³⁷Ar in the d5/2–s1/2–d3/2 shell model with a contact force

³⁷Ar is modelled as ten protons and eleven neutrons outside an inert ¹⁶O core, in the finite basis of the orbits 0d5/2, 1s1/2 and 0d3/2 at ε = 0, 0.9 and 5.1 MeV. They interact only through the contact force −C b³ δ(r₁ − r₂), for oscillator orbitals of length b, with C = 80 MeV for pairs of isospin 0 and 50 MeV for isospin 1. Bound the ground-state energy E, the lowest of 128 levels.

Bounds are rounded outwards (lower ones down, upper ones up). Gaps come from the printed numbers.

Diagonal elements of the interaction V, in MeV:
d5/2–d5/2, J = 0…5: −2.50, −2.17, −0.57, −1.22, −0.24, −1.90
d5/2–s1/2, J = 2, 3: −0.63, −1.59 (T = 0) and −0.60, 0 (T = 1)
d5/2–d3/2, J = 1…4: −4.80, −1.90, −0.99, −1.90 (T = 0) and 0, −0.29, 0, −0.95 (T = 1)
s1/2–s1/2, J = 0, 1: −2.03, −3.25
s1/2–d3/2, J = 1, 2: −1.59, −0.95 (T = 0) and 0, −0.40 (T = 1)
d3/2–d3/2, J = 0…3: −1.67, −1.60, −0.33, −1.60
Between J = 0 pairs in d5/2, s1/2, d3/2, V ≈ [−2.50, −0.86, −2.04; −0.86, −2.03, −0.70; −2.04, −0.70, −1.67].

Average over all determinants of protons (d5/2)⁶ (s1/2)² (d3/2)², neutrons (d5/2)⁶ (s1/2)² (d3/2)³. Pair counts times means of the unrounded V, isospin 0 then 1, are 21·(−1.7143) + 45·(−0.5000) for d5/2–d5/2, 12·(−1.1905) + 36·(−0.2480) for d5/2–s1/2, 15·(−2.0000) + 45·(−0.4167) for d5/2–d3/2, 3·(−3.2540) + 3·(−2.0338) for s1/2–s1/2, 5·(−1.1905) + 15·(−0.2480) for s1/2–d3/2 and 3.75·(−1.6000) + 6.25·(−0.5556) for d3/2–d3/2. With Σε = 29.1, this centroid gives E ≤ −136.37.

H is the sum over 210 pairs of V + (ε₁ + ε₂)/20, whose lowest eigenvalues, with their (J, T), are at least −7.239 (1, 0), −4.465 (0, 1), −2.871 (3, 0), −2.717 (2, 0) and −2.620 (1, 0). So E ≥ 210·(−7.239) ≥ −1520.19. By Sasaki's bound one pair state holds at most (21 − 1)/2 = 10 pairs, so filling the multiplets gives E ≥ 30·(−7.239) + 30·(−4.465) + 70·(−2.871) + 50·(−2.717) + 30·(−2.620) ≥ −766.54.

Minimizing ⟨H⟩ over two-body density matrices that obey necessary conditions gives a lower bound. Coupled to good angular momentum, the matrix has 63 entries, with ⟨T²⟩ ≥ 3/4. D, Q and G require ⟨O†O⟩ ≥ 0 for O = aa, a†a† and a†a, and T1 and T2 require ⟨O†O + OO†⟩ ≥ 0 for a†a†a† and a†a†a, in blocks labelled by the rank and isospin of O. Where a row's optimum clearly violates a block not yet imposed, one is named.
conditions | blocks, largest size | E ≥ | gap | violated eigenvalue | time
D | 10, 5 | −1103.93 | 32368% | G(1, 0): −17 | 30 ms
DQ | 20, 5 | −144.31 | 166% | G(1, 0): −0.17 | 50 ms
DG | 22, 8 | −145.41 | 203% | Q(2, 0): −0.14 | 90 ms
DQG | 32, 8 | −140.52 | 39% | T2(1/2, 1/2): −0.018 | 90 ms
+T1 | 45, 22 | −140.52 | 39% | T2(1/2, 1/2): −0.018 | 0.2 s
+T2 | 60, 66 | −140.35 | 34% | – | 0.9 s
From above, Hartree–Fock (0.3 s) gives −137.43 and diagonalization (128 states, 90 ms) gives −139.35. So −140.35 ≤ E ≤ −139.35 MeV, with the lower bound from the +T2 row, whose own certificate isn't printed. Gaps to that upper bound are shares of 2.98 MeV, the trial state's gain below the centroid.

In the trial state, the DQG certificate's squares make up its gap of 1.17 MeV (G 73%, Q 27%). Of its 12 G blocks, these matter most. Listed, from unrounded values, are the lowest eigenvalue at the DQ optimum, the MeV lost if the block is dropped, its squares' value in the trial state, and the main transitions in its leading square.
block | eigenvalue | loss | value | transitions
(1, 0) | −0.17 | 0.85 | 0.42 | 79% d5/2→d5/2, 18% d3/2→d3/2
(3, 0) | −0.13 | 0.40 | 0.31 | 52% d3/2→d5/2, 39% d5/2→d5/2, 5% d3/2→d3/2
(2, 0) | −0.08 | 0.22 | 0.12 | 43% s1/2→d5/2, 31% d3/2→s1/2, 23% d5/2→s1/2

The orbits' occupations (uncertified), and the number of pairs in the fullest J = 0 isotriplet, with I the total spin:
optimum | d5/2 | s1/2 | d3/2 | pairs | ⟨I²⟩
DQ | 11.16 | 3.76 | 6.08 | 3.43 | −11.7
DQG | 11.55 | 3.84 | 5.61 | 3.00 | 0.2
+T1 | 11.55 | 3.84 | 5.61 | 3.00 | 0.2
+T2 | 11.56 | 3.87 | 5.57 | 3.01 | 0.2
Hartree–Fock | 11.98 | 3.97 | 5.05 | 2.99 | 7.0
diagonalization | 11.73 | 3.93 | 5.34 | 3.03 | 3.8
The +T2 optimum is still no state, as an odd number of nucleons has ⟨I²⟩ ≥ 3/4.

Neighbouring nuclei, with the same H, have these two lower bounds and upper bound:
nucleus | DQG | +T2, proton number fixed exactly | E ≤
³⁵Ar | −125.34 | −123.49 | −121.46
³⁶Ar | −134.22 | −133.50 | −133.17
³⁷Ar | −140.52 | −139.68 | −139.35
For ³⁷Ar itself, fixing the proton number sharpens the result to E ≥ −139.68 MeV. Removing a neutron from ³⁷Ar changes E by 5.85 to 6.51 MeV.